7 repelling beads joined by 11 springs

Classical beads a to g move in a plane. Each of the springs ab, ae, bc, bd, be, bf, cd, de, df, dg, ef has the energy r²/2, and each of the 21 pairs of beads adds 1/r, r being their distance. Springs can cross. Enclose the lowest energy E₀.

Bounds are rounded outwards (lower ones down, upper ones up), the best c down, and energies in other dimensions up. Unless stated otherwise, gaps come from the printed bounds.

For any w > 0, 1/r ≥ m(w) − wr²/2 with m = (3/2)w^(1/3), and equality at w = 1/r³. Giving each pair a weight w leaves Σ m(w) plus a quadratic form in the positions, with the matrix Ω = L − L(w), where L is the springs' graph Laplacian and L(w) that of the weights. So Ω ⪰ 0 proves E₀ ≥ Σ m(w).

Equal weights. The degrees are 2, 5, 2, 5, 4, 3, 1, and det(λ − L) = λ(λ² − 8λ + 11)(λ⁴ − 14λ³ + 66λ² − 118λ + 63). Its lowest nonzero root, 0.9241, must cover the eigenvalue 7w of L(w), so w = 0.132 (rounded down) and E₀ ≥ 16.03.

Paths. There are 11, 9, 1 pairs at graph distances D = 1, 2, 3. Try w = c/D³. By Cauchy–Schwarz a pair's r² is at most D times the sum of r² along a shortest path, so it loads each spring there by c/D², shared equally among such paths. The loads, divided by c, are
dg: 1 + 4/4 + 1/9 = 2.1111
ab de: 1 + 2/4 + (1/2)/9 = 1.5556
bc cd: 1 + 2/4 = 1.5
bd: 1 + (3/2)/4 + (1/2)/9 = 1.4306
df: 1 + (3/2)/4 = 1.375
ae: 1 + 1/4 + (1/2)/9 = 1.3056
bf: 1 + 1/4 = 1.25
be ef: 1 + (1/2)/4 = 1.125
Loads up to 1 keep Ω ⪰ 0, so c ≈ 0.4737. The unrounded c gives m ≈ 1.1693, 0.5846, 0.3898 and E₀ ≥ 18.51. Testing Ω directly allows c = 0.5934, for 19.95.

Free weights. E is convex in the Gram matrix of the beads, so its minimum in 6 dimensions is easy to find, and its unrounded distances give the best w, here rounded down.
pairs | D | r | w | m | r in 2D
ab | 1 | 1.207 | 0.568 | 1.2422 | 1.21
ae | 1 | 1.106 | 0.739 | 1.3561 | 1.07
bc | 1 | 1.151 | 0.655 | 1.3027 | 1.14
bd | 1 | 1.083 | 0.788 | 1.3855 | 1.02
be | 1 | 0.949 | 1.17 | 1.5806 | 0.88
bf | 1 | 1.117 | 0.716 | 1.3419 | 1.26
cd | 1 | 1.188 | 0.596 | 1.2623 | 1.16
de | 1 | 1.250 | 0.512 | 1.2000 | 1.43
df | 1 | 1.092 | 0.768 | 1.3737 | 1.00
dg | 1 | 1.349 | 0.407 | 1.1116 | 1.36
ef | 1 | 1.012 | 0.964 | 1.4818 | 0.91
ac | 2 | 2.241 | 0.0888 | 0.6692 | 2.20
ad | 2 | 2.097 | 0.108 | 0.7143 | 2.19
af | 2 | 1.847 | 0.158 | 0.8109 | 1.96
bg | 2 | 2.424 | 0.0702 | 0.6188 | 2.37
ce | 2 | 1.949 | 0.135 | 0.7695 | 2.00
cf | 2 | 1.861 | 0.155 | 0.8058 | 2.03
cg | 2 | 2.107 | 0.106 | 0.7099 | 2.02
eg | 2 | 2.419 | 0.0706 | 0.6200 | 2.71
fg | 2 | 2.186 | 0.0957 | 0.6861 | 1.99
ag | 3 | 3.371 | 0.0261 | 0.4449 | 3.54
Ω has the diagonal 0.312, 1.033, 0.264, 1.821, 0.409, 0.143, 0.224, and exact elimination finds only the positive pivots 0.312, 0.435, 0.126, 0.04, 0.005, 0.001. So E₀ ≥ 21.48. Weights of 14 digits (<0.01 s) give 21.49, and with the best of 150 descents in 2D,
21.49 ≤ E₀ ≤ 21.62.

Relative to the upper bound, the gap is 26% with equal weights, 14% with paths, 7.7% with the best c and 0.60% with free weights. The relaxed optimum spans 3 dimensions (numerically), with Σx² = 6.66, 2.12, 0.750 along its principal axes. The trial has Σx² = 7.50, 2.45. Of the gap, from unrounded values, 5.2% is the quadratic form Ω, and the tangents lose 94.8%, led by the rows of de (19.3%), bf (16.9%) and ef (14.4%). The best energies found in 1D (24.73) and in 3D (21.50) obey the same bound.